Four protons and five neutrons in the 0g9/2 shell with a Gaussian force: bounds on the lowest I = 3/2, T = 1/2 level

Four protons and five neutrons occupy one j = 9/2 orbit, a finite basis of 20 states, as in the simplest model of ⁸⁹Ru on a ⁸⁰Zr core. In MeV,
H = −2 n₀ − 1.53 n₁ − 1.62 n₂ − 1.55 n₃ − 1.08 n₄ − 1.57 n₅ − 0.67 n₆ − 1.79 n₇ − 0.34 n₈ − 3.09 n₉,
where n_J counts the pairs of angular momentum J = 0, …, 9 (isospin 1 for even J, 0 for odd). The pair energies come, scaled and rounded, from an attraction ∝ exp(−r²/μ²) that acts only in even partial waves, with μ = 2 in units of the oscillator length. Bound E, the lowest of the 55 levels with total spin I = 3/2 and isospin T = 1/2.

Bounds are rounded outwards (lower ones down, upper ones up), and the certificate's collected terms down. Gaps and percentages come from the printed numbers.

⟨H⟩ depends only on the mean n_J ≥ 0, so minimizing it under any conditions that every state obeys bounds E from below. There are 9·8/2 = 36 pairs, so E ≥ 36·(−3.09) = −111.24. Written as a sum over pairs, T² fixes Y = n₀ + n₂ + n₄ + n₆ + n₈ at T(T + 1)/2 + 3·9·7/8 = 24. Likewise I² fixes X = 2 n₁ + 6 n₂ + 12 n₃ + 20 n₄ + 30 n₅ + 42 n₆ + 56 n₇ + 72 n₈ + 90 n₉ at I(I + 1) + 9·7·j(j + 1) = 15/4 + 6237/4 = 1563. These sum rules give −73.95, at n₀ = 415/24, n₈ = 161/24 and n₉ = 12.

The square of the rank-k multipole operator (k = 2, …, 9) can't be negative. Recoupled into pairs, it is G_k = 9 + 2 Σ R_k(J) n_J ≥ 0, with R_k(J) = −10(−1)^J{9/2 9/2 J; 9/2 9/2 k} (a 6j symbol). The isovector one (k ≥ 1) is G′_k = 27 + 2 (Σ_(J even) − 3 Σ_(J odd)) R_k(J) n_J ≥ 0. The SO(5) quasi-spin Casimir gives n₀ = [(9 − v)(17 − v)/4 + t(t + 1) − 3/4]/10 at seniority v and reduced isospin t. State counting allows (v, t) = (3, 3/2), (3, 1/2), (5, 3/2), (5, 1/2) and (7, 3/2), with n₀ = 12/5, 21/10, 3/2, 6/5 and 4/5, and two more, down to 0, so n₀ ≤ 12/5.

Of these 18 inequalities the minimum violates ten. Each step imposes the violated one that raises the bound most. Only the closest runners-up are named, and bounds come from the unrounded minima.
1. G′₁ = 27 − (198 n₀ − 570 n₁ + 174 n₂ − 450 n₃ + 118 n₄ − 234 n₅ + 30 n₆ + 78 n₇ − 90 n₈ + 486 n₉)/99 is −60.4 there. Imposing G′₁ ≥ 0 gives E ≥ −58.71, at n₀ ≈ 12.10, n₁ ≈ 4.25, n₈ ≈ 11.90 and n₉ ≈ 7.75. In its place, G₉ (which was −26) would give −64.28, G′₃ (which was −35) would give −67.53 and G₃ (which was −25) would give −69.39.
2. G₃ = 9 − (6006 n₀ + 4550 n₁ + 2093 n₂ − 555 n₃ − 2429 n₄ − 2709 n₅ − 1120 n₆ + 1568 n₇ + 2940 n₈ − 1764 n₉)/3003 is −28.7 there. Imposing G₃ ≥ 0 gives E ≥ −54.01, at n₀ ≈ 5.89, n₃ ≈ 4.79, n₄ ≈ 8.61, n₈ ≈ 9.51 and n₉ ≈ 7.21. In its place, G₉ (which was −8.3) would give −56.02, n₀ ≤ 12/5 would give −56.15 and G′₉ (which was −18) would give −56.24.
3. G₉ = 9 − (92378 n₀ − 75582 n₁ + 50388 n₂ − 27132 n₃ + 11628 n₄ − 3876 n₅ + 969 n₆ − 171 n₇ + 19 n₈ − n₉)/46189 is −2.1 there. Imposing G₉ ≥ 0 gives E ≥ −53.86, at n₀ ≈ 5.31, n₁ ≈ 1.21, n₃ ≈ 3.42, n₄ ≈ 9.40, n₈ ≈ 9.29 and n₉ ≈ 7.36. In its place, n₀ ≤ 12/5 would give −53.88.
4. G′₂ = 27 + (66 n₀ − 174 n₁ + 43 n₂ − 69 n₃ + n₄ + 57 n₅ − 32 n₆ + 96 n₇ − 12 n₈ − 108 n₉)/33 is −3.1 there. Imposing G′₂ ≥ 0 gives E ≥ −53.81, at n₀ ≈ 2.25, n₁ ≈ 0.655, n₂ ≈ 5.86, n₃ ≈ 4.05, n₄ ≈ 6.21, n₈ ≈ 9.69 and n₉ ≈ 7.29. In its place, n₀ ≤ 12/5 would give −53.81.
5. G₄ = 9 + (2574 n₀ + 1534 n₁ + 39 n₂ − 1041 n₃ − 1051 n₄ − 51 n₅ + 984 n₆ + 664 n₇ − 1116 n₈ + 324 n₉)/1287 is −0.46 there. Imposing G₄ ≥ 0 gives E ≥ −53.79, at n₀ ≈ 2.47, n₁ ≈ 0.726, n₂ ≈ 5.44, n₃ ≈ 3.91, n₄ ≈ 6.44, n₅ ≈ 0.0795, n₈ ≈ 9.66 and n₉ ≈ 7.28.
6. Imposing n₀ ≤ 12/5 gives E ≥ −53.79, at n₀ = 12/5, n₁ ≈ 0.7106, n₂ ≈ 5.578, n₃ ≈ 3.935, n₄ ≈ 6.314, n₅ ≈ 0.07105, n₆ ≈ 0.06739, n₈ ≈ 9.640 and n₉ ≈ 7.284.
Now all 18 hold. For a certificate, subtract the conditions with rounded multipliers, collect terms, and give all 36 pairs the lowest coefficient:
H ≥ H − 0.2329 G′₁ − 0.1531 G₃ − 0.2091 G₉ − 0.07094 G′₂ − 0.0505 G₄ − 0.02488 (12/5 − n₀) − 1.659 (Y − 24) − 0.009661 (X − 1563)
≥ 42.9384 − 2.6868 n₀ − 2.6866 n₁ − 2.6868 n₂ − 2.6866 n₃ − 2.6868 n₄ − 2.6866 n₅ − 2.6868 n₆ − 2.3008 n₇ − 2.6868 n₈ − 2.6867 n₉
≥ 42.9384 − 36·2.6868 ≥ −53.79.
Leaving out one group at a time, the linear program falls to −61.91 without the G′_k, to −54.89 without the odd-rank G_k, to −53.81 without the even-rank G_k and by just 0.002 (before rounding) without seniority.

Trial states in this sector bound E from above. One of greatest G₂, with n_J ≈ 1.03, 1.16, 5.15, 1.85, 5.18, 2.01, 4.27, 1.94, 8.37, 5.03, gives E ≤ −48.52. The best I = 3/2, T = 1/2 vector in 3,005 determinants (1 s), with n_J ≈ 0.98, 0.94, 4.63, 1.81, 5.81, 1.89, 5.38, 2.00, 7.20, 5.36, gives E ≤ −49.13. The best vector's excess of 4.66 MeV over −53.79 comes from the certificate's terms (multiplier times value in the unrounded state), led by 0.2329·5.14 for G′₁ (26%), 0.1531·6.19 for G₃ (20%), 0.386·2.00 for n₇ (17%), 0.07094·10.2 for G′₂ (16%) and 0.2091·3.18 for G₉ (14%).

For O of the form a†a†a† (T1) or a†a†a (T2), the three-body terms of O†O + OO† ≥ 0 cancel, which leaves 49 matrix conditions on the n_J, of size ≤ 10. Step 6 violates 31, above all T2 at rank 3/2 and isospin 1/2. That one implies 20 n₀ + 17 n₁ − 4 n₂ − 5 n₃ + 5 n₄ + 30 n₅ + 81 n₆ + 18 n₇ − 59 n₈ + 32 n₉ ≥ 0, where step 6 has −278, and this cut alone gives −53.55. With all 49, a minimum (uncertified) has n_J ≈ 2.40, 1.23, 4.29, 1.76, 5.86, 1.54, 3.08, 1.58, 8.37, 5.89.
conditions | E ≥ | gap | time
sum rules | −73.95 | 493% | <1 ms
linear program | −53.79 | 93% | 2 ms
+ T1 | −52.20 | 61% | 40 ms
+ T2 | −51.05 | 38% | 0.1 s
Gaps to the upper bound are shares of the 5.03 MeV of binding below −44.10, the mean energy of all T = 1/2 states. So −51.05 ≤ E ≤ −49.13 MeV, with the lower bound from the T2 row, whose own certificate isn't printed.

Nearby spins have these numbers of levels, two lower bounds and upper bound.
I | levels | linear program | + T1, T2 | E ≤
1/2 | 30 | −53.81 | −51.05 | −49.48
3/2 | 55 | −53.79 | −51.05 | −49.13
5/2 | 80 | −53.74 | −51.00 | −50.09
7/2 | 101 | −53.67 | −50.93 | −50.07
9/2 | 116 | −53.59 | −50.83 | −49.93
11/2 | 126 | −53.48 | −50.71 | −49.70
13/2 | 132 | −53.34 | −50.55 | −49.62
15/2 | 130 | −53.15 | −50.37 | −49.29
The lowest T = 1/2 level lies at or below −50.09. Run on all 25 possible spins, listed or not, the linear program leaves I ≤ 33/2 for it, the least bound among the rest being −49.85 at I = 35/2. Adding T1 and T2 leaves I ≤ 17/2, the least bound among the rest being −49.92 at I = 19/2.